A lower bound worked in full for sulfur tetrafluoride (SF₄), (4e, 4o)

The model geometry is C2v, with these bond lengths in Å: S–F1, S–F3 1.69; S–F2, S–F4 1.62. Angles: F1–S–F2 89°, F2–S–F4 100°. H is the Coulomb Hamiltonian of 4 electrons in the 4 natural orbitals of a ¹A₁ CASSCF/def2-SVP solution, with 24 inner orbitals (11 a₁, 2 a₂, 5 b₁, 6 b₂) kept full.

Orbitals (C2v labels; main atomic weights):
1 (a₁): σ(S–F2, S–F4); F2/F4 2p 68%, S 3p 24%
2 (b₁): σ(S–F2, S–F4); F2/F4 2p 76%, S 3p 19%
3 (a₁): σ*(S–F2, S–F4); S 3p 36%, F2/F4 2p 28%, non-valence 11%
4 (b₁): σ*(S–F2, S–F4); S 3p 50%, F2/F4 2p 20%, non-valence 23%

With E_pq = Σ_σ a†_pσ a_qσ, and leaving out the constant energy of the nuclei and inner orbitals, H = Σ h_pq E_pq + ½ Σ (pq|rs)(E_pq E_rs − δ_qr E_ps). The integrals below, rounded to whole millihartrees (mEh), define this finite model, whose lower bounds say nothing about the continuum. Those not related to them by permutation symmetry are zero.
h₁₁ = −2227, h₂₂ = −2211, h₃₃ = −1515, h₄₄ = −1339, h₁₃ = −53, h₂₄ = −76
(11|11) = 511, (22|22) = 528, (33|33) = 573, (44|44) = 550, (11|22) = 513, (11|33) = 527, (11|44) = 502, (22|33) = 521, (22|44) = 513, (33|44) = 535
(12|12) = 224, (13|13) = 127, (14|14) = 87, (23|23) = 114, (24|24) = 117, (34|34) = 169
(11|13) = 38, (11|24) = 50, (12|14) = 91, (12|23) = 121, (12|34) = 186, (13|22) = 64, (13|24) = 111, (13|33) = 16, (13|44) = 23, (14|23) = 98, (14|34) = 76, (22|24) = 62, (23|34) = 101, (24|33) = 39, (24|44) = 15

Enclose its lowest singlet energy E by a trial state and a certificate short enough to check.

Energy bounds are rounded outwards (lower ones down, upper ones up), and floors on eigenvalues and the certificate's constant are rounded down. Gaps come from the printed energies.

The determinant Φ with occupations |2200⟩ has E₀ = 2h₁₁ + 2h₂₂ + (11|11) + (22|22) + 4(11|22) − 2(12|12) = −6233. These orthogonal functions have its spin:
E₃₁²Φ/2, with coupling to Φ (13|13) = 127, lies −2h₁₁ + 2h₃₃ − (11|11) + (33|33) − 4(11|22) + 4(22|33) + 2(12|12) − 2(23|23) = 1738 above it
E₃₁E₄₂Φ, with squared norm 4 and coupling to Φ 4(13|24) − 2(14|23) = 248
E₃₂²Φ/2, with coupling to Φ (23|23) = 114
E₄₂²Φ/2, with coupling to Φ (24|24) = 117
E₄₁²Φ/2, with coupling to Φ (14|14) = 87
On Φ and these, H − E₀ has the lower triangle [0; 127, 1738; 248, 72, 7996; 114, 224, −568, 1687; 117, 0, 72, 169, 1996; 87, 169, −568, 0, 224, 2029]. The coefficients 1, −0.06, −0.04, −0.07, −0.05, −0.04 give E ≤ −6233 − 33.7399/1.019 ≤ −6266.11. Full CI, which is numerically exact, gives E ≤ −6287.852, so the correlation energy E₀ − E is 54.852 mEh.

On 4 electrons, H is a sum over pairs of K = (h + h′)/3 + v, where h and h′ act on the pair's two electrons and v is their repulsion. A singlet has on average 3 singlet and 3 triplet pairs. Each costs at least K's lowest eigenvalue for its spin (the D condition). The normalized pair 11 has 2×(−2227)/3 + 511 = −973.7, and 12 has (−2227 − 2211)/3 + 513 ± 224. Here are K's blocks, as rounded lower triangles, each with a floor on its eigenvalues that was proved by exact elimination.
Singlet 11, 13, 22, 24, 33, 44: [−973.7; 28.8, −593.3; 224.0, 171.1, −946.0; 128.7, 284.0, 51.9, −553.3; 127.0, −2.4, 114.0, 142.8, −437.0; 87.0, 107.5, 117.0, −14.6, 169.0, −342.7] ≥ −1219.3
Singlet 12, 14, 23, 34: [−742.3; 115.7, −599.7; 167.3, 297.0, −607.0; 209.0, 81.3, 114.7, −247.3] ≥ −916.3
Triplet 12, 14, 23, 34: [−1190.3; −66.3, −773.7; 74.7, 75.0, −835.0; 13.0, −70.7, 87.3, −585.3] ≥ −1220.7
Triplet 13, 24: [−847.3; 88.0, −787.3] ≥ −910.4
So E ≥ −3×1219.3 − 3×1220.7 = −7320.0, a gap of 1882% of the correlation energy.

Holes give the Q condition. The full shell has the Fock elements F₁₁ = −2227 + 511 + 2×513 − 224 + 2×527 − 127 + 2×502 − 87 = 930, F₂₂ = −2211 + 528 + 2×513 − 224 + 2×521 − 114 + 2×513 − 117 = 956, F₃₃ = −1515 + 573 + 2×527 − 127 + 2×521 − 114 + 2×535 − 169 = 1814, F₄₄ = −1339 + 550 + 2×502 − 87 + 2×513 − 117 + 2×535 − 169 = 1938, F₁₃ = −22 and F₂₄ = −13, and the energy tr(h + F) = −1654. Its 4 holes have −F for h and the same repulsion, and form 3 singlet and 3 triplet pairs.
Singlet 11, 13, 22, 24, 33, 44: [−109.0; 64.1, −260.7; 224.0, 171.1, −109.3; 128.7, 284.0, 93.8, −334.7; 127.0, 33.0, 114.0, 142.8, −636.3; 87.0, 107.5, 117.0, 27.3, 169.0, −742.0] ≥ −893.7
Singlet 12, 14, 23, 34: [108.3; 145.3, −367.0; 192.3, 297.0, −288.3; 209.0, 106.3, 144.3, −546.7] ≥ −639.5
Triplet 12, 14, 23, 34: [−339.7; −36.7, −541.0; 49.7, 75.0, −516.3; 13.0, −45.7, 57.7, −884.7] ≥ −902.7
Triplet 13, 24: [−514.7; 88.0, −568.7] ≥ −633.8
So E ≥ −1654 − 3×893.7 − 3×902.7 = −7043.2, a gap of 1377%.

Subtracting squares first does better. Let γ_pq = ⟨E_pq⟩ and Γ_pq,rs = Σ_στ ⟨a†_pσ a†_qτ a_sτ a_rσ⟩ = Γ_qp,sr = Γ_rs,pq in a real state, so that ⟨H⟩ = Σ h_pq γ_pq + ½ Σ (pr|qs) Γ_pq,rs. ‖B‖² is ⟨B†B⟩ summed over any spin components, P†_pq = a†_p↑a†_q↓ + a†_q↑a†_p↓ (one term if p = q), and σ_pq = a†_p σ a_q with Pauli's matrices.
s₁ = ‖P†₁₂ + 0.46P†₂₃ + 0.34P†₁₄ + 0.13P†₃₄‖² = 2.6882 − 1.1156γ₁₁ − 1.2116γ₂₂ − 0.2285γ₃₃ − 0.1325γ₄₄ − 1.0084γ₁₃ − 0.7996γ₂₄ + Γ₁₂,₁₂ + Γ₁₂,₂₁ + 0.1156Γ₁₄,₁₄ + 0.1156Γ₁₄,₄₁ + 0.2116Γ₂₃,₂₃ + 0.2116Γ₂₃,₃₂ + 0.0169Γ₃₄,₃₄ + 0.0169Γ₃₄,₄₃ + 0.68Γ₁₂,₁₄ + 0.92Γ₁₂,₂₃ + 0.92Γ₁₂,₃₂ + 0.26Γ₁₂,₃₄ + 0.68Γ₁₂,₄₁ + 0.26Γ₁₂,₄₃ + 0.3128Γ₁₄,₂₃ + 0.3128Γ₁₄,₃₂ + 0.0884Γ₁₄,₃₄ + 0.0884Γ₁₄,₄₃ + 0.1196Γ₂₃,₃₄ + 0.1196Γ₂₃,₄₃
s₂ = ‖P†₂₂ + 0.99P†₁₁ + 0.15P†₃₃ + 0.12P†₄₄‖² = 2.017 − 0.9801γ₁₁ − γ₂₂ − 0.0225γ₃₃ − 0.0144γ₄₄ + 0.49005Γ₁₁,₁₁ + 0.5Γ₂₂,₂₂ + 0.01125Γ₃₃,₃₃ + 0.0072Γ₄₄,₄₄ + 0.99Γ₁₁,₂₂ + 0.1485Γ₁₁,₃₃ + 0.1188Γ₁₁,₄₄ + 0.15Γ₂₂,₃₃ + 0.12Γ₂₂,₄₄ + 0.018Γ₃₃,₄₄
s₃ = ‖P†₁₃ + 0.84P†₂₄ + 0.82P†₂₂ + 0.07P†₄₄‖² = 4.0885 − γ₁₁ − 1.378γ₂₂ − γ₃₃ − 0.7105γ₄₄ − 1.4952γ₂₄ + Γ₁₃,₁₃ + Γ₁₃,₃₁ + 0.3362Γ₂₂,₂₂ + 0.7056Γ₂₄,₂₄ + 0.7056Γ₂₄,₄₂ + 0.00245Γ₄₄,₄₄ + 1.64Γ₁₃,₂₂ + 1.68Γ₁₃,₂₄ + 1.68Γ₁₃,₄₂ + 0.14Γ₁₃,₄₄ + 1.3776Γ₂₂,₂₄ + 0.0574Γ₂₂,₄₄ + 0.1176Γ₂₄,₄₄
s₄ = ‖P†₁₃ + 0.94P†₁₁ + 0.93P†₂₄ + 0.12P†₃₃‖² = 4.6278 − 1.8836γ₁₁ − 0.8649γ₂₂ − 1.0144γ₃₃ − 0.8649γ₄₄ − 2.12γ₁₃ + 0.4418Γ₁₁,₁₁ + Γ₁₃,₁₃ + Γ₁₃,₃₁ + 0.8649Γ₂₄,₂₄ + 0.8649Γ₂₄,₄₂ + 0.0072Γ₃₃,₃₃ + 1.88Γ₁₁,₁₃ + 1.7484Γ₁₁,₂₄ + 0.1128Γ₁₁,₃₃ + 1.86Γ₁₃,₂₄ + 0.24Γ₁₃,₃₃ + 1.86Γ₁₃,₄₂ + 0.2232Γ₂₄,₃₃
s₅ = ‖σ₃₄ + 0.85σ₁₂ + 0.73σ₄₃ + 0.6σ₂₁‖² = 1.08γ₁₁ + 2.1675γ₂₂ + 1.5987γ₃₃ + 3γ₄₄ − 2.165Γ₁₂,₁₂ − 1.0825Γ₁₂,₂₁ − 3.0658Γ₃₄,₃₄ − 1.5329Γ₃₄,₄₃ − 3.06Γ₁₁,₂₂ − 2.441Γ₁₃,₂₄ − 4.882Γ₁₃,₄₂ − 2.576Γ₁₄,₂₃ − 5.152Γ₁₄,₃₂ − 4.38Γ₃₃,₄₄
s₆ = ‖P†₂₃ + 0.71P†₁₄ − 0.69P†₁₂ − 0.08P†₃₄‖² = 3.9732 − 0.9802γ₁₁ − 1.4761γ₂₂ − 1.0064γ₃₃ − 0.5105γ₄₄ + 1.4936γ₁₃ + 1.1398γ₂₄ + 0.4761Γ₁₂,₁₂ + 0.4761Γ₁₂,₂₁ + 0.5041Γ₁₄,₁₄ + 0.5041Γ₁₄,₄₁ + Γ₂₃,₂₃ + Γ₂₃,₃₂ + 0.0064Γ₃₄,₃₄ + 0.0064Γ₃₄,₄₃ − 0.9798Γ₁₂,₁₄ − 1.38Γ₁₂,₂₃ − 1.38Γ₁₂,₃₂ + 0.1104Γ₁₂,₃₄ − 0.9798Γ₁₂,₄₁ + 0.1104Γ₁₂,₄₃ + 1.42Γ₁₄,₂₃ + 1.42Γ₁₄,₃₂ − 0.1136Γ₁₄,₃₄ − 0.1136Γ₁₄,₄₃ − 0.16Γ₂₃,₃₄ − 0.16Γ₂₃,₄₃
s₇ = ‖E₁₃ + 0.93E₂₄ + 0.17E₃₁ + 0.16E₄₂‖² = 0.0289γ₁₁ + 0.0256γ₂₂ + γ₃₃ + 0.8649γ₄₄ + 1.0289Γ₁₃,₃₁ + 0.8905Γ₂₄,₄₂ + 0.34Γ₁₁,₃₃ + 0.6362Γ₁₂,₃₄ + 1.9144Γ₁₄,₃₂ + 0.2976Γ₂₂,₄₄
s₈ = ‖E₂₃ + 0.66E₁₄ + 0.34E₄₃ + 0.08E₃₂‖² = 0.0064γ₂₂ + 1.1156γ₃₃ + 0.4356γ₄₄ + 0.4356Γ₁₄,₄₁ + 1.0064Γ₂₃,₃₂ + 0.1156Γ₃₄,₄₃ + 0.1056Γ₁₂,₄₃ + 1.32Γ₁₃,₄₂ + 0.4488Γ₁₃,₄₄ + 0.16Γ₂₂,₃₃ + 0.68Γ₂₃,₃₄ + 0.0544Γ₂₄,₃₃
s₉ = ‖E₁₄ − 0.61E₂₃ − 0.17E₄₃ + 0.01E₃₂‖² = 0.0001γ₂₂ + 0.401γ₃₃ + γ₄₄ + Γ₁₄,₄₁ + 0.3722Γ₂₃,₃₂ + 0.0289Γ₃₄,₄₃ + 0.02Γ₁₂,₄₃ − 1.22Γ₁₃,₄₂ − 0.34Γ₁₃,₄₄ − 0.0122Γ₂₂,₃₃ + 0.2074Γ₂₃,₃₄ − 0.0034Γ₂₄,₃₃

In ⟨H⟩ − 360.9s₁ − 356.3s₂ − 139s₃ − 91s₄ − 44.3s₅ − 79.3s₆ − 45s₇ − 32s₈ − 17s₉, these coefficients change:
constant: −2.6882×360.9 − 2.017×356.3 − 4.0885×139 − 4.6278×91 − 3.9732×79.3 ≥ −2993.34
γ₁₁: −2227 + 1.1156×360.9 + 0.9801×356.3 + 139 + 1.8836×91 − 1.08×44.3 + 0.9802×79.3 − 0.0289×45 ≈ −1136.18
γ₂₂: −2211 + 1.2116×360.9 + 356.3 + 1.378×139 + 0.8649×91 − 2.1675×44.3 + 1.4761×79.3 − 0.0256×45 − 0.0064×32 − 0.0001×17 ≈ −1127.51
γ₃₃: −1515 + 0.2285×360.9 + 0.0225×356.3 + 139 + 1.0144×91 − 1.5987×44.3 + 1.0064×79.3 − 45 − 1.1156×32 − 0.401×17 ≈ −1271.74
γ₄₄: −1339 + 0.1325×360.9 + 0.0144×356.3 + 0.7105×139 + 0.8649×91 − 3×44.3 + 0.5105×79.3 − 0.8649×45 − 0.4356×32 − 17 ≈ −1270.86
γ₁₃: −106 + 1.0084×360.9 + 2.12×91 − 1.4936×79.3 ≈ 332.41
γ₂₄: −152 + 0.7996×360.9 + 1.4952×139 − 1.1398×79.3 ≈ 254.02
Γ₁₁,₁₁: 255.5 − 0.49005×356.3 − 0.4418×91 ≈ 40.69
Γ₁₂,₁₂: 513 − 360.9 + 2.165×44.3 − 0.4761×79.3 ≈ 210.25
Γ₁₂,₂₁: 224 − 360.9 + 1.0825×44.3 − 0.4761×79.3 ≈ −126.7
Γ₁₃,₁₃: 527 − 139 − 91 = 297
Γ₁₃,₃₁: 127 − 139 − 91 − 1.0289×45 ≈ −149.3
Γ₁₄,₁₄: 502 − 0.1156×360.9 − 0.5041×79.3 ≈ 420.3
Γ₁₄,₄₁: 87 − 0.1156×360.9 − 0.5041×79.3 − 0.4356×32 − 17 ≈ −25.63
Γ₂₂,₂₂: 264 − 0.5×356.3 − 0.3362×139 ≈ 39.12
Γ₂₃,₂₃: 521 − 0.2116×360.9 − 79.3 ≈ 365.33
Γ₂₃,₃₂: 114 − 0.2116×360.9 − 79.3 − 1.0064×32 − 0.3722×17 ≈ −80.2
Γ₂₄,₂₄: 513 − 0.7056×139 − 0.8649×91 ≈ 336.22
Γ₂₄,₄₂: 117 − 0.7056×139 − 0.8649×91 − 0.8905×45 ≈ −99.86
Γ₃₃,₃₃: 286.5 − 0.01125×356.3 − 0.0072×91 ≈ 281.84
Γ₃₄,₃₄: 535 − 0.0169×360.9 + 3.0658×44.3 − 0.0064×79.3 ≈ 664.21
Γ₃₄,₄₃: 169 − 0.0169×360.9 + 1.5329×44.3 − 0.0064×79.3 − 0.1156×32 − 0.0289×17 ≈ 226.11
Γ₄₄,₄₄: 275 − 0.0072×356.3 − 0.00245×139 ≈ 272.09
Γ₁₁,₁₃: 76 − 1.88×91 = −95.08
Γ₁₁,₂₂: 224 − 0.99×356.3 + 3.06×44.3 ≈ 6.82
Γ₁₁,₂₄: 182 − 1.7484×91 ≈ 22.9
Γ₁₁,₃₃: 127 − 0.1485×356.3 − 0.1128×91 − 0.34×45 ≈ 48.52
Γ₁₁,₄₄: 87 − 0.1188×356.3 ≈ 44.67
Γ₁₂,₁₄: 100 − 0.68×360.9 + 0.9798×79.3 ≈ −67.71
Γ₁₂,₂₃: 242 − 0.92×360.9 + 1.38×79.3 ≈ 19.41
Γ₁₂,₃₂: 128 − 0.92×360.9 + 1.38×79.3 ≈ −94.59
Γ₁₂,₃₄: 222 − 0.26×360.9 − 0.1104×79.3 − 0.6362×45 ≈ 90.78
Γ₁₂,₄₁: 182 − 0.68×360.9 + 0.9798×79.3 ≈ 14.29
Γ₁₂,₄₃: 196 − 0.26×360.9 − 0.1104×79.3 − 0.1056×32 − 0.02×17 ≈ 89.69
Γ₁₃,₂₂: 242 − 1.64×139 = 14.04
Γ₁₃,₂₄: 372 − 1.68×139 − 1.86×91 + 2.441×44.3 ≈ 77.36
Γ₁₃,₃₃: 32 − 0.24×91 = 10.16
Γ₁₃,₄₂: 196 − 1.68×139 − 1.86×91 + 4.882×44.3 − 1.32×32 + 1.22×17 ≈ −12.01
Γ₁₃,₄₄: 152 − 0.14×139 − 0.4488×32 + 0.34×17 ≈ 123.96
Γ₁₄,₂₃: 372 − 0.3128×360.9 + 2.576×44.3 − 1.42×79.3 ≈ 260.62
Γ₁₄,₃₂: 222 − 0.3128×360.9 + 5.152×44.3 − 1.42×79.3 − 1.9144×45 ≈ 138.59
Γ₁₄,₃₄: 46 − 0.0884×360.9 + 0.1136×79.3 ≈ 23.1
Γ₁₄,₄₃: 152 − 0.0884×360.9 + 0.1136×79.3 ≈ 129.1
Γ₂₂,₂₄: 124 − 1.3776×139 ≈ −67.49
Γ₂₂,₃₃: 114 − 0.15×356.3 − 0.16×32 + 0.0122×17 ≈ 55.64
Γ₂₂,₄₄: 117 − 0.12×356.3 − 0.0574×139 − 0.2976×45 ≈ 52.87
Γ₂₃,₃₄: 202 − 0.1196×360.9 + 0.16×79.3 − 0.68×32 − 0.2074×17 ≈ 146.24
Γ₂₃,₄₃: 78 − 0.1196×360.9 + 0.16×79.3 ≈ 47.52
Γ₂₄,₃₃: 202 − 0.2232×91 − 0.0544×32 + 0.0034×17 ≈ 180.01
Γ₂₄,₄₄: 30 − 0.1176×139 ≈ 13.65
Γ₃₃,₄₄: 169 − 0.018×356.3 + 4.38×44.3 ≈ 356.62
Sharing each, unrounded, among its equal moments gives new integrals, and a new K.
Singlet 11, 13, 22, 24, 33, 44: [−676.07; 11.12, −654.94; 6.82, 9.93, −673.44; 16.19, 32.67, 12.15, −563.10; 48.52, 85.53, 55.64, 127.28, −284.15; 44.67, 87.65, 52.87, 69.53, 356.62, −303.05] ≥ −682.45
Singlet 12, 14, 23, 34: [−671.01; 15.62, −407.68; 17.81, 199.61, −514.61; 90.24, 131.51, 139.22, 42.79] ≥ −682.30
Triplet 12, 14, 23, 34: [−417.61; 1.34, −356.41; 1.60, 61.02, −354.22; 0.55, 2.40, 7.02, −409.44] ≥ −417.68
Triplet 13, 24: [−356.34; 44.68, −363.38] ≥ −404.69
So E ≥ −2993.34 − 3×682.45 − 3×417.68 = −6293.73, a gap of 11%, and with the short trial state −6293.73 ≤ E ≤ −6266.11.

What each square buys, with the weights optimized afresh each time:
square | E ≥ with those up to it | E ≥ with all but it
s₁ | −6787 | −6835
s₂ | −6454.2 | −6719
s₃ | −6418.2 | −6406.8
s₄ | −6326.7 | −6396.1
s₅ | −6321.3 | −6326.1
s₆ | −6303.8 | −6320.8
s₇ | −6294.4 | −6303.8
s₈ | −6293.3 | −6293.6
s₉ | −6292.8 | −6293.3

A semidefinite program over all squares of aa, a†a† and a†a (DQG) certifies −6288.107 (a gap of 0.46%, in 0.06 s). Adding T1 and T2′, the sums of two squares of cubic operators whose three-electron terms cancel, gives −6287.853 (exact but for rounding).